An image state above a dielectric film

A film of thickness d = 50 and permittivity 3 lies on a metal, so v = 0.125/z + 0.1875Σ (−0.5)ⁿ⁻¹/(z + 50n) over n ≥ 1. In atomic units H = −½ d²/dz² + V on the continuum z > 0, with a hard wall at 0 and V = −v. Enclose E, the second level.

Bounds are rounded outwards (lower ones down, upper ones up), and coefficients so as to raise the parabola. Gaps and percentages come from the printed numbers.

Near 0, v ≈ 0.125/z + 0.003041, and far out v ≈ 0.25/z − (25/6)/z². Since V ≥ −0.25/z, the Coulomb level with one node, n = 2, gives E ≥ −0.25²/(2·2²) = −1/128. V is concave in z², so it lies below the parabola −0.004209 + 0.0000002573z² that touches at z = 70. Its frequency is ω = √0.0000005146, so E ≤ −0.004209 + 3.5ω ≤ −0.001698.

Some values, each from the unrounded v:
z | z·v | V | parabola
1 | 0.128 | −0.128 | −0.00421
4 | 0.136 | −0.0340 | −0.00420
10 | 0.150 | −0.0150 | −0.00418
20 | 0.167 | −0.00835 | −0.00411
30 | 0.179 | −0.00598 | −0.00398
40 | 0.189 | −0.00472 | −0.00380
60 | 0.202 | −0.00336 | −0.00328
100 | 0.216 | −0.00216 | −0.00164
200 | 0.231 | −0.00116 | 0.00608

Temple's E ≥ ⟨H⟩ − variance/(ρ − ⟨H⟩) needs a floor ρ under all but two levels. Counting nodes in a staircase below V gives ρ = −0.00195.

Lehmann's and Ritz's bounds from z (1 + (α − 0.125)z)exp(−αz), with a geometric sequence of α chosen afresh in each row. The moments (uncertified) are Ritz's, and the variance is that of the mixture with the highest Temple bound. Gaps are relative to the binding at the best upper bound.
functions | first α | ratio | ⟨z⟩ | ⟨v⟩ | variance | lower | upper | gap/binding | seconds, given the α
2 | 0.076 | 1.3 | 42.2 | 0.00614 | 5.6e-10 | −0.00352845 | −0.00352808 | 1.0e-4 | 0.03
3 | 0.064 | 1.2 | 42.0 | 0.00617 | 1.3e-10 | −0.003528280 | −0.003528250 | 8.5e-6 | 0.02
4 | 0.08 | 1.2 | 42.0 | 0.00616 | 1.9e-11 | −0.0035282593 | −0.0035282548 | 1.3e-6 | 0.02
6 | 0.06 | 1.3 | 42.0 | 0.00616 | 1.9e-12 | −0.00352825689 | −0.00352825669 | 5.7e-8 | 0.03

So −0.00352825689 ≤ E ≤ −0.00352825669. Half of the variance comes from z < 38 with two functions, and from z < 95 with 6. Relative to the binding energy, the earlier lower bound falls short of the best upper one by 121% (Coulomb). The state is bound by about 96.0 meV, 2.2 nm above the wall on average.

Varying d:
d | parabola | lower | upper
17.5 | −0.002104 | −0.0045548 | −0.0045547
35 | −0.001847 | −0.0038598 | −0.0038597
50 | −0.001698 | −0.0035283 | −0.0035282
70 | −0.001552 | −0.0032415 | −0.0032414
140 | −0.001265 | −0.0027519 | −0.0027518